Weighted clusters for the spin-1/2 Heisenberg model on the J₁–J₂ square lattice, J = (−1, 0.5)

Spins 1/2 sit on the infinite J₁–J₂ square lattice. Its 2D cell has one site (A), and A(1,0) is A shifted by (1,0) cells. Each cell's four bonds form two symmetry classes:
class 1, J₁ = −1: A–A(1,0), A–A(0,1) (first neighbours, making a connected net)
class 2, J₂ = 0.5: A–A(1,1), A–A(1,−1) (second neighbours, making separate nets)
H = Σ J Sᵢ·Sⱼ counts each bond once, with ħ = 1. Bound the ground-state energy per site, e.

Bounds are rounded outwards (lower ones down, upper ones up), and a tiny safety margin can shift even round values. Gaps and percentages come from the printed numbers.

Let c₁, c₂ be the means of ⟨S·S⟩ over each class. Then e = −2c₁ + c₂. Adding angular momenta shows −c₁ ≥ −1/4 on a bond and 4c₂ ≥ −3/2 on a four-arm star (A, A(1,1), A(1,−1), A(−1,1), A(−1,−1)). Multiplying by 2 and 0.25 and summing gives e ≥ −0.8750.

Any state bounds e from above. These repeat a unit along the given cell vectors, perhaps with commuting or disjoint gates on top, so that interval arithmetic can evaluate them on the infinite lattice.
optimized unit | repeated by | e ≤
one unentangled spin | (1,0) (0,1) | −0.25 + 10⁻⁶
one spin with 4 commuting gates exp(−iθSᶻSᶻ), one a bond, in local axes | (1,0) (0,1) | −0.25 + 10⁻⁶
one 16-site cluster | (3,2) (2,−4) | −0.3273
one 16-site cluster joined by four 4-site gates | (4,0) (1,4) | −0.3483

For Anderson's cluster bound, spread one cell's total couplings, −2 for c₁ and 1 for c₂, over the matching terms in a cluster, to make an operator W. Averaged over its symmetry copies, ⟨W⟩ = e in the ground state, so e ≥ λ for its lowest eigenvalue λ. The weights can be tuned, and other terms added with weights that cancel over equivalent places, since neither changes that average. These are six of 50 clusters tried with tuned weights, each the best trade-off of bound and simplicity in its size range, except V, picked as a weaker contrast:
I, A with four of its eight neighbours: A, A(1,0), A(−1,0), A(0,1), A(0,−1)
II, A with seven of its eight neighbours: A, A(−1,0), A(0,1), A(0,−1), A(−1,1), A(−1,−1), A(1,1), A(1,−1)
III, a class-1 bond with nine of its ten neighbours: A, A(1,0), A(−1,0), A(0,1), A(0,−1), A(1,1), A(1,−1), A(−1,1), A(−1,−1), A(2,1), A(2,−1)
IV, a class-1 bond with its ten neighbours: A, A(1,0), A(−1,0), A(2,0), A(0,1), A(0,−1), A(1,1), A(1,−1), A(−1,1), A(−1,−1), A(2,1), A(2,−1)
V, A with its eight neighbours and four further sites: A, A(1,0), A(−1,0), A(0,1), A(0,−1), A(1,1), A(1,−1), A(−1,1), A(−1,−1), A(2,0), A(−2,0), A(0,2), A(0,−2)
VI, a tetrahedron with its twelve neighbours: A, A(1,0), A(0,−1), A(1,−1), A(−1,1), A(2,1), A(−1,−2), A(2,−2), A(−1,0), A(0,1), A(2,0), A(1,1), A(−1,−1), A(0,−2), A(2,−1), A(1,−2)

The table has certified lower bounds on e, with the number of free weights in brackets. The gap is from a row's best bound to the best trial state's energy, relative to that energy's magnitude, 0.3483.
cluster | sites | bonds by class | equal weights | tuned weights | added pair terms | added four-site terms | gap | seconds
I | 5 | 4+4 | −0.5001 | none free | none free | none free | 44% | <0.1
II | 8 | 9+6 | −0.5109 | −0.4428 (6) | −0.4353 (11) | −0.4158 (73) | 19% | 0.4
III | 11 | 14+10 | −0.4852 | −0.4170 (11) | −0.4129 (23) | not run | 19% | 0.8
IV | 12 | 17+12 | −0.4585 | −0.4113 (7) | −0.4078 (14) | −0.4011 (183) | 15% | 33
V | 13 | 16+16 | −0.4526 | −0.4127 (4) | −0.4085 (8) | −0.3978 (85) | 14% | 30
VI | 16 | 24+18 | −0.4471 | −0.4052 (6) | −0.4029 (12) | not run | 16% | 21
On V, tuned weights close 38% of the gap from −0.4526, added pair terms 4.0% and added four-site terms 10%.

Number the sites of VI from 1 to 16. Each row's terms share its weight evenly.
for | terms | equal weight | mean in a ground state of that W | tuned weight
c₁ | 1–2, 1–3, 2–4, 3–4 | −1/3 | 0.048 | −0.78
c₁ | 1–9, 1–10, 2–11, 2–12, 3–13, 3–14, 4–15, 4–16 | −2/3 | −0.014 | −0.83
c₁ | 5–9, 5–10, 6–11, 6–12, 7–13, 7–14, 8–15, 8–16 | −2/3 | 0.039 | −0.22
c₁ | 9–13, 10–12, 11–15, 14–16 | −1/3 | 0.120 | −0.17
c₂ | 1–4, 2–3 | 1/9 | −0.220 | 0.25
c₂ | 1–5, 2–6, 3–7, 4–8 | 2/9 | −0.502 | 0.2
c₂ | 1–12, 1–13, 2–10, 2–15, 3–9, 3–16, 4–11, 4–14 | 4/9 | −0.279 | 0.49
c₂ | 9–10, 11–12, 13–14, 15–16 | 2/9 | −0.515 | 0.06
Equal weights let c₂ be −0.515 on 9–10 but −0.220 on the equivalent 1–4. Tuning gives these two terms the weights 0.015 and 0.13, and both means become −0.342 in a mixture of the tuned W's lowest states. For total Sᶻ = 0, 1, 2, 3, 4, W's lowest levels are −0.4051, −0.3987, −0.3987, −0.3891, −0.3887, and no other sector goes below the least of them. With these rounded weights, interval Cholesky factorization proves W ≥ −0.4052, so e ≥ −0.4052.

That optimum still tells apart operators that the lattice makes equivalent. Added terms equalize the set below, the best of up to four tried, using one of the six further free weights.
added terms | mean beforehand | weight
S·S on 1–11, 1–14, 2–9, 2–16, 3–10, 3–15, 4–12, 4–13 | 0.218 | −0.138
S·S on 5–12, 5–13, 6–10, 6–15, 7–9, 7–16, 8–11, 8–14 | 0.235 | 0.138
The eight earlier weights are now −0.792, −0.824, −0.188, −0.196, 0.246, 0.205, 0.5, 0.049. With this rounding, W ≥ −0.4033, so e ≥ −0.4033, a gain of 0.0019. The table's −0.4029 comes from a separate certificate, with all twelve free weights tuned to seven decimals.

The best lower bound is the table's entry for V with added four-site terms, whose certificate isn't printed. So −0.3978 ≤ e ≤ −0.3483, which is 0.0983 to 0.1478 below the unentangled state's −0.25. Diagonalizing 18 sites with periods (3,3) (3,−3) gives an uncertified −0.3390, which the upper bound rules out for the infinite lattice.
uncertified mean | optimum of cluster V | best trial state | difference × coefficient in e
c₁ | 0.0327 | 0.0220 | 0.0214
c₂ | −0.3323 | −0.3044 | 0.0279
The last column adds up to 0.0493, which differs from cluster V's gap of 0.0495 owing to rounding.

Retuning cluster IV, without added terms, at other values of J₂ gives these bounds, beside its uncertified means:
J₂ | e ≥ | c₁ | c₂
−0.1 | −0.5501 | 0.25 | 0.25
0.1 | −0.4501 | 0.25 | 0.25
0.3 | −0.3501 | 0.25 | 0.25
0.7 | −0.5516 | 0.03 | −0.36
0.9 | −0.6962 | 0.02 | −0.36
1.3 | −0.9902 | 0.01 | −0.37
Used as a trial state at another J₂, the original ground state has energy e + (2c₂)(J₂ − 0.5), which can't be below that row's bound. Since e ≤ −0.3483, J₂ = 1.3 gives c₂ ≥ (−0.9902 + 0.3483)/1.6 ≥ −0.402 and J₂ = 0.3 gives c₂ ≤ (−0.3501 + 0.3483)/(−0.4) ≤ 0.005.